Extinction rate of branching run-and-tumble particles

Each site of an infinite chain is empty (0) or holds a particle (moving right, R, or left, L). Strings of adjacent sites change as follows:
R → 0 and L → 0 at rate 1 each
R0 → 0R and 0L → L0 at rate 1 each
R → L and L → R at rate 0.25 each
R0 → RR and 0L → LL at rate 0.25 each
Bound the gap α above the empty state: the supremum of the rates at which the mean particle number decays exponentially from every finite start.

Bounds are rounded outwards (lower ones down, upper ones up). Percentages come from the printed bounds.

Let [w] count the occurrences of a pattern w, with * for any site, and let a prime denote the expected rate of change. Empty sites can be eliminated, as in [R0] = [R] − [RL] − [RR]. Then
[L]′ = −[L] + 0.25[R] − 0.25[LL] − 0.25[RL]
[R]′ = 0.25[L] − [R] − 0.25[RL] − 0.25[RR]
[LL]′ = 0.25[L] − 3.75[LL] + 0.25[LR] + 1.25[L*L] − 0.25[LLL] − 1.25[LRL] + [RLL]
[RL]′ = 0.25[LL] − 2.5[RL] + 0.25[RR] + 2.5[R*L] − 2.5[RLL] − 2.5[RRL]
[RR]′ = 0.25[R] + 0.25[LR] − 3.75[RR] + 1.25[R*R] − 1.25[RLR] + [RRL] − 0.25[RRR]

Lower bounds. These equations need not close. It is enough to find a combination F, at least a multiple of the particle number, with F′ ≤ −γF in every finite configuration; then α ≥ γ.
- F = [L] + [R] has F′ = −0.75[L] − 0.75[R] − 0.25[LL] − 0.5[RL] − 0.25[RR]. On the configurations R, L, RR, RL, LR, LL, −F′/F is 0.75, 0.75, 0.88, 1.00, 0.75, 0.88. In general −F′ − 0.75F = 0.25[RR] + 0.5[RL] + 0.25[LL] ≥ 0, so α ≥ 0.75.
- F = 12[L] + 12[R] − [LL] − 3[RL] − [RR] = 10[R] + 11[L] + [0L] + 2[R0] + [RR] has F′ = −9.25[L] − 9.25[R] − 0.5[LR] + 1.5[RL] − 1.25[L*L] + 0.25[LLL] + 1.25[LRL] − 7.5[R*L] − 1.25[R*R] + 6.5[RLL] + 1.25[RLR] + 6.5[RRL] + 0.25[RRR]. On the configurations R, L, RR, RL, LR, LL, −F′/F is 0.77, 0.77, 0.80, 0.81, 0.79, 0.80. In general −F′ − 0.77F = 0.01[R] + 0.01[L] + 0.77[RR] + 0.81[RL] + 0.5[LR] + 0.77[LL] + 1.25[R0R] + 7.5[R0L] + [RRR] + [RRL] + [RLL] + 1.25[L0L] + [LLL] ≥ 0, so α ≥ 0.77.

Upper bounds. Ending the process once its particles span more than 2 sites only speeds the decay. The shapes R, L, RR, RL, LR, LL then have the generator G = [[−1.5,0.25,0.25,0,0,0], [0.25,−1.5,0,0,0,0.25], [2,0,−3.75,0.25,0.25,0], [1,1,0.25,−2.5,0,0.25], [1,1,0.25,0,−5,0.25], [0,2,0,0.25,0.25,−3.75]]. The vector f = (10, 10, 9, 16, 6, 9) has −Gf = (10.25, 10.25, 8.25, 15.5, 5.5, 8.25) ≤ 1.03f, so α ≤ 1.03. Widths 1, 2, 3, 5, 7 with f optimized give 1.25, 1.02, 0.898, 0.819, 0.798 (the last in 2 s).

An F with F′ ≥ −γF likewise gives α ≤ γ. Linear programs over the patterns up to each length, verified in integers, give:
length | α ≥ | α ≤ | seconds
1 | 0.750 | 1.00 | 0.2
2 | 0.777 | 0.922 | 0.2
3 | 0.783 | 0.873 | 0.2
4 | 0.784 | 0.842 | 0.7
5 | 0.784 | 0.823 | 7

So 0.784 ≤ α ≤ 0.798, a width of 1.8% of the upper bound. Counts of single sites reach 94% of the upper bound.